Weighted cluster bounds for the Kondo lattice model on the two-leg ladder with flux π at n = 1

Spin-½ electrons move on an infinite one-dimensional lattice with sites A and B in each cell. Each site i also has a localized spin ½, labelled i′. Each cell's bonds, with the far end's cell offset in brackets, are of two types:
  α: A–A(1), with t = 1; B–B(1), with t = −1
  β (rungs): A–B, with t = 0.5
Each site has three bonds.

  H = −Σ_bonds t T_ij + Σ_sites J_K S_i·S_i′,

with T_ij = Σ_σ (c†_iσ c_jσ + h.c.) and S_i the spin at i. Here J_K = 4. There is n = 1 electron per site, and e is the ground-state energy per site. How well do clusters of 2 to 5 sites, and stars, bound e from below?

Bounds are rounded outwards (lower ones down, upper ones up), and levels are rounded down unless marked “about”. Gaps and percentages come from the printed numbers.

Single bonds. Sharing each site's terms equally among its bonds writes H as a sum of two-site operators h.
  α, 2 per cell: h = −T_12 + (4/3)(S_1·S_1′ + S_2·S_2′). With N = 0 to 4 electrons the lowest levels are 0, −1/3 − (1/3)√19 ≥ −1.7863, −2.5964, −1/3 − (1/3)√19 ≥ −1.7863 and 0.
  β, 1 per cell: h = −0.5 T_12 + (4/3)(S_1·S_1′ + S_2·S_2′). The levels are 0, −1/3 − (1/6)√37 ≥ −1.3472, −2.1340, −1/3 − (1/6)√37 ≥ −1.3472 and 0.
The minima add, so e ≥ [2 × (−2.5964) − 2.134]/2 = −3.6634.

Stars. Give each site its own terms and half of each of its bonds. Its neighbours then enter through a single orbital 2, with hopping ½√(Σt²).
  Σt² = 2 × 1² + 0.5², so h = −0.75 T_12 + 4 S_1·S_1′, with lowest levels 0, −1.5 − 0.75√5 ≥ −3.1771, −3.2010, −1.5 − 0.75√5 ≥ −3.1771 and 0 for N = 0 to 4.
So e ≥ 2 × (−3.2010)/2 = −3.2010.

Upper bounds come from trial states. Uncorrelated sites, filled at random so as to minimize just the on-site terms, have energy −3. A Fermi sea among frozen local spins (hardly any net spin) gives e ≤ −1.75551. Matrix-product states of bond dimension 16, 40 and 100 give e ≤ −3.17933, −3.19130 and −3.19190. A gap is the distance from a lower bound to −3.19190, relative to the energy −3 + 3.19190 = 0.19190 gained over the uncorrelated sites.

Anderson's clusters. Averaging a ground state over the lattice's symmetries keeps its energy and gives equivalent terms equal means. All sites are equivalent. Symmetries may change signs of c, so within a type a hopping on a bond of opposite t counts with a minus sign. So if a cluster operator h has the same total coefficient, for each type of term, as one cell of H, then 2e = ⟨h⟩, which is at least the lowest level λ of h over all sectors of particle number and Sᶻ. Particle–hole symmetry makes a chemical potential unnecessary. A cluster's means refer to the lowest state of h, or to a mixture if there are several. The table gives the lower bound on e when each total is shared equally, and when the shares are optimized. Sites are named by position, so B1 is site B of cell 1.
row | sites | shape | bonds | largest sector | equal weights | optimized | gap | seconds
(a) | A0 B0 A1 | path | 1α 1β | 56 | −3.62423 | −3.39565 | 106% | <0.1
(b) | A0 B0 A1 B1 | 4-ring | 2α 2β | 346 | −3.39349 | −3.39349 | 105% | 0.1
(c) | A0 A1 B1 A2 | star | 2α 1β | 346 | −3.40018 | −3.19761 | 3.0% | 0.2
(d) | A0 B0 A1 B1 A2 | 4-ring, one dangling site | 3α 2β | 2252 | −3.32427 | −3.19745 | 2.9% | 5
Optimized, (c) with 4 sites beats every equal-weight row. At equal size, optimized (c) beats (b) despite having fewer bonds.

Number the sites as listed, from 1. Row (a) has bonds α 13, β 12. Its optimized weights round to
  h = −2 T_13 − 0.5 T_12 + 7.62 S_1·S_1′ + 0.38 S_3·S_3′.
With 0, 1, 2, … electrons the lowest levels are about 0.00, −6.38, −6.791, −6.791, −6.791, −6.38, 0.00. The proved minimum gives e ≥ −6.79129/2 ≥ −3.39565.

Row (c) has bonds α 12 24, β 23. In its certificate, h is the sum over rows of the coefficient times the average of the operators.
operators | equal share | mean at equal shares (uncertified) | optimized coefficient, rounded
S_i·S_i′, total 8:
  S_1·S_1′, S_4·S_4′ | 1/2 | −0.65 | 0.11
  S_2·S_2′ | 1/4 | −0.55 | 7.89
  S_3·S_3′ | 1/4 | −0.73 | 0
The terms that leave no choice add −2(T_12 + T_24)/2 − 0.5 T_23.
The levels are about 0.00, −6.28, −6.356, −6.395, −6.395, −6.395, −6.356, −6.28, 0.00. The proved minimum gives e ≥ −6.39522/2 = −3.19761. Equal weights let ⟨S_2·S_2′⟩ exceed ⟨S_3·S_3′⟩ by 0.18, and the optimum brings both to about −0.70.

Reweighting (c) gains 0.20257, or 97% of its gap at equal weights.

The gap 0.00571 of (c) splits among the terms of H by the difference of their uncertified means (each T as on the first bond of its type):
term | coefficient per site | mean in the bound | in the best trial state | part of the gap
T_ij on α bonds | −1 | 0.37143 | 0.34867 | 0.02276
T_ij on β bonds | −0.25 | 0.18307 | 0.17000 | 0.00327
S_i·S_i′ | 4 | −0.69510 | −0.70018 | −0.02032

Result: −3.19745 ≤ e ≤ −3.19190, a gap of 2.9%. The lower bound comes from row (d), by a separate certificate that is not shown.